Temple and Schur bounds for Fe₄ as a butterfly

All 4 sites are Fe³⁺ (s = 5/2). H = Σ J Sᵢ·Sⱼ over 5 bonds (model values, cm⁻¹):
J = 10 on 1–4, 2–3, 2–4
J = 9 on 1–3
J = 8 on 1–2
Bound E(S), the lowest energy of total spin S, and find the ground state's spin.

Bounds are rounded outwards (lower ones down, upper ones up), and the squared elements w and the terms of Schur's sum are rounded up. Errors and differences come from the printed numbers.

With S(…) summing spins, H is H₀ = 8 S₁·S₂ + 10 S(1,2)·S(3,4) plus V = −S₁·S₃. If S(1,2) and S(3,4) have spins a and b, H₀ has Kambe's levels ε = −a(a+1) − 5 b(b+1) + 5 S(S+1) − 70. Also −S₁·S₃ ≥ −(5/2)×(5/2) = −6.25.

By Weyl, a sector's nth level is at least its nth ε − 6.25; ρ is this bound for n = 2. Its first Kambe state has ⟨H⟩ = η ≥ E, where each bond of V adds J × projection factors × the dot product of the groups it joins. V's squared elements w to other states follow from 6j symbols, and only nonzero ones are listed. Temple gives E ≥ η − Σw/(ρ − η) if η < ρ. The Schur complement gives E ≥ L if L < ρ and Σ w/(ε − 6.25 − L) ≤ η − L.

S = 0, 6 multiplets: (a, b) = (5, 5) at ε = −250, (4, 4) at −190, (3, 3) at −142, (2, 2) at −106, …
  η = −250 − 1×(1/2)×(1/2)×(−30) = −242.5, and ρ = −196.25.
  To (4, 4) at −190: w < 1.90973
  Temple: E ≥ −242.5 − 1.90973/46.25 ≥ −242.5413.
  Schur: L = −242.5413 works, as 1.90973/46.2913 ≤ 0.0412547 ≤ 0.0413.

S = 1, 15 multiplets: (a, b) = (5, 5) at ε = −240, (4, 5) at −230, (5, 4) at −190, (4, 4) at −180, …
  η = −240 − 1×(1/2)×(1/2)×(−29) = −232.75, and ρ = −236.25.
  To (4, 5) at −230: w = 3/8 = 0.375
  To (5, 4) at −190: w = 3/8 = 0.375
  To (4, 4) at −180: w < 1.834
  Temple fails, as η ≥ ρ.
  Schur: L = −236.3554 works, as 0.375/0.1054 + 0.375/40.1054 + 1.834/50.1054 ≤ 3.55788 + 0.00936 + 0.03661 = 3.60385 ≤ 3.6054.

Diagonalization certifies −242.533229 ≤ E(0) ≤ −242.533228. Errors from that upper end, relative to η − E ≈ −242.5 + 242.533228 = 0.033228, with Schur and Ritz keeping the lowest Kambe states exactly:
  Weyl: ≥ −256.25 (41281%)
  Temple: ≥ −242.5413 (24%)
  1 state: ≥ −242.5413 (24%), ≤ −242.5 (100%)
  2 states: ≥ −242.533233 (0.015%), ≤ −242.533193 (0.11%)
With the true second level, about −185.1049, in place of ρ, Temple's formula would give −242.5 − 1.90973/57.3951 ≈ −242.533273, an error of 0.14%.

For other spins Weyl gives E(2) ≥ −226.25 from (5, 5), E(3) ≥ −196.25 from (5, 5), E(4) ≥ −156.25 from (5, 5), and no less for the rest. So S = 0 is lowest, by between −236.3554 + 242.533228 = 6.177828 and −232.75 + 242.533229 = 9.783229 cm⁻¹.